Testing eight moments of two boson modes

The a are boson annihilation operators. Does any state have these means?
  (a) ⟨a₂⟩ = −0.1, ⟨a₁²⟩ = −0.3, ⟨a₁†a₁⟩ = 1.1, ⟨a₂†a₂⟩ = 0.2, ⟨a₁†a₁³⟩ = −0.4, ⟨a₂†a₁²⟩ = −0.2, ⟨a₁†a₁a₂⟩ = 0.2, ⟨a₁†²a₁²⟩ = 0.5
  (b) ⟨a₂⟩ = −0.5, ⟨a₁²⟩ = −0.4, ⟨a₁†a₁⟩ = 0.5, ⟨a₂†a₂⟩ = 0.5, ⟨a₁†a₁³⟩ = −0.1, ⟨a₂†a₁²⟩ = 0.4, ⟨a₁†a₁a₂⟩ = 0.1, ⟨a₁†²a₁²⟩ = 0.4
  (c) ⟨a₂⟩ = 0.5, ⟨a₁²⟩ = −0.2, ⟨a₁†a₁⟩ = 0.5, ⟨a₂†a₂⟩ = 0.8, ⟨a₁†a₁³⟩ = 0, ⟨a₂†a₁²⟩ = −0.4, ⟨a₁†a₁a₂⟩ = −0.4, ⟨a₁†²a₁²⟩ = 0.4
  (d) ⟨a₂⟩ = −0.05, ⟨a₁²⟩ = 0.3, ⟨a₁†a₁⟩ = 1.4, ⟨a₂†a₂⟩ = 0.65, ⟨a₁†a₁³⟩ = −0.2, ⟨a₂†a₁²⟩ = 0.2, ⟨a₁†a₁a₂⟩ = −0.5, ⟨a₁†²a₁²⟩ = 1

(a) For A = x₁ + x₂·a₂ + x₃·a₁†a₁ + x₄·a₁² with real x, every state has ⟨A†A⟩ = xᵀMx ≥ 0. Here Mᵢⱼ is the real part of ⟨Oᵢ†Oⱼ⟩, for the operators O in A. The given means are real, so the adjoint of each operator has the same mean:
  M₁₁ = 1; M₁₂ = ⟨a₂⟩; M₁₃ = ⟨a₁†a₁⟩; M₁₄ = ⟨a₁²⟩
  M₂₂ = ⟨a₂†a₂⟩; M₂₃ = ⟨a₁†a₁a₂⟩; M₂₄ = ⟨a₂†a₁²⟩
  M₃₃ = ⟨a₁†a₁⟩ + ⟨a₁†²a₁²⟩; M₃₄ = ⟨a₁†a₁³⟩
  M₄₄ = ⟨a₁†²a₁²⟩
With the given numbers, M = [[1, −0.1, 1.1, −0.3], [−0.1, 0.2, 0.2, −0.2], [1.1, 0.2, 1.6, −0.4], [−0.3, −0.2, −0.4, 0.5]]. No principal 2 × 2 minor is negative. Completing squares,
  10xᵀMx = (1/2)(−x₁ + 2x₂ + 2x₃ − 2x₄)² + (1/3)(−4x₁ − 2x₃ + 3x₄)² + (2/57)(14x₁ + 19x₃)² − (103/38)x₁².

The squared forms are independent, so a negative coefficient makes xᵀMx negative for some x, and no state has these means. For example, A = 1 + 2a₂ + a₁² − a₁†a₁ demands 1 + 4⟨a₂⟩ + 2⟨a₁²⟩ − ⟨a₁†a₁⟩ + 4⟨a₂†a₂⟩ + 4⟨a₂†a₁²⟩ − 4⟨a₁†a₁a₂⟩ − 2⟨a₁†a₁³⟩ + 2⟨a₁†²a₁²⟩ ≥ 0, but 1 + 4·(−0.1) + 2·(−0.3) − 1.1 + 4·0.2 + 4·(−0.2) − 4·0.2 − 2·(−0.4) + 2·0.5 = −0.1.

(b) With the given numbers, M = [[1, −0.5, 0.5, −0.4], [−0.5, 0.5, 0.1, 0.4], [0.5, 0.1, 0.9, −0.1], [−0.4, 0.4, −0.1, 0.4]]. Completing squares,
  10xᵀMx = (1/4)(−4x₁ + 4x₂ − x₃ + 4x₄)² + (−x₁ + x₂ + 2x₃)² + (1/5)(5x₁ + 6x₃)² − (49/20)x₃².

No state has these means: A = 1 + 2a₂ − a₁² − a₁†a₁ demands 1 + 4⟨a₂⟩ − 2⟨a₁²⟩ − ⟨a₁†a₁⟩ + 4⟨a₂†a₂⟩ − 4⟨a₂†a₁²⟩ − 4⟨a₁†a₁a₂⟩ + 2⟨a₁†a₁³⟩ + 2⟨a₁†²a₁²⟩ ≥ 0, but 1 + 4·(−0.5) − 2·(−0.4) − 0.5 + 4·0.5 − 4·0.4 − 4·0.1 + 2·(−0.1) + 2·0.4 = −0.1.

(c) With the given numbers, M = [[1, 0.5, 0.5, −0.2], [0.5, 0.8, −0.4, −0.4], [0.5, −0.4, 0.9, 0], [−0.2, −0.4, 0, 0.4]]. Completing squares,
  10xᵀMx = (−x₁ − 2x₂ + 2x₄)² + (1/4)(3x₁ + 4x₂ − 4x₃)² + (1/5)(8x₁ + 5x₃)² − (121/20)x₁².

No state has these means: A = 1 − a₂ − a₁² − a₁†a₁ demands 1 − 2⟨a₂⟩ − 2⟨a₁²⟩ − ⟨a₁†a₁⟩ + ⟨a₂†a₂⟩ + 2⟨a₂†a₁²⟩ + 2⟨a₁†a₁a₂⟩ + 2⟨a₁†a₁³⟩ + 2⟨a₁†²a₁²⟩ ≥ 0, but 1 − 2·0.5 − 2·(−0.2) − 0.5 + 0.8 + 2·(−0.4) + 2·(−0.4) + 2·0.4 = −0.1.

(d) With the given numbers, M = [[1, −0.05, 1.4, 0.3], [−0.05, 0.65, −0.5, 0.2], [1.4, −0.5, 2.4, −0.2], [0.3, 0.2, −0.2, 1]]. Completing squares,
  20xᵀMx = (1/5)(3x₁ + 2x₂ − 2x₃ + 10x₄)² + (1/305)(−11x₁ + 61x₂ − 46x₃)² + (6/11041)(181x₁ + 280x₃)² − (424/181)x₃².

No state has these means: A = 3 − a₂ − a₁² − 2a₁†a₁ demands 9 − 6⟨a₂⟩ − 6⟨a₁²⟩ − 8⟨a₁†a₁⟩ + ⟨a₂†a₂⟩ + 2⟨a₂†a₁²⟩ + 4⟨a₁†a₁a₂⟩ + 4⟨a₁†a₁³⟩ + 5⟨a₁†²a₁²⟩ ≥ 0, but 9 − 6·(−0.05) − 6·0.3 − 8·1.4 + 0.65 + 2·0.2 + 4·(−0.5) + 4·(−0.2) + 5 = −0.45.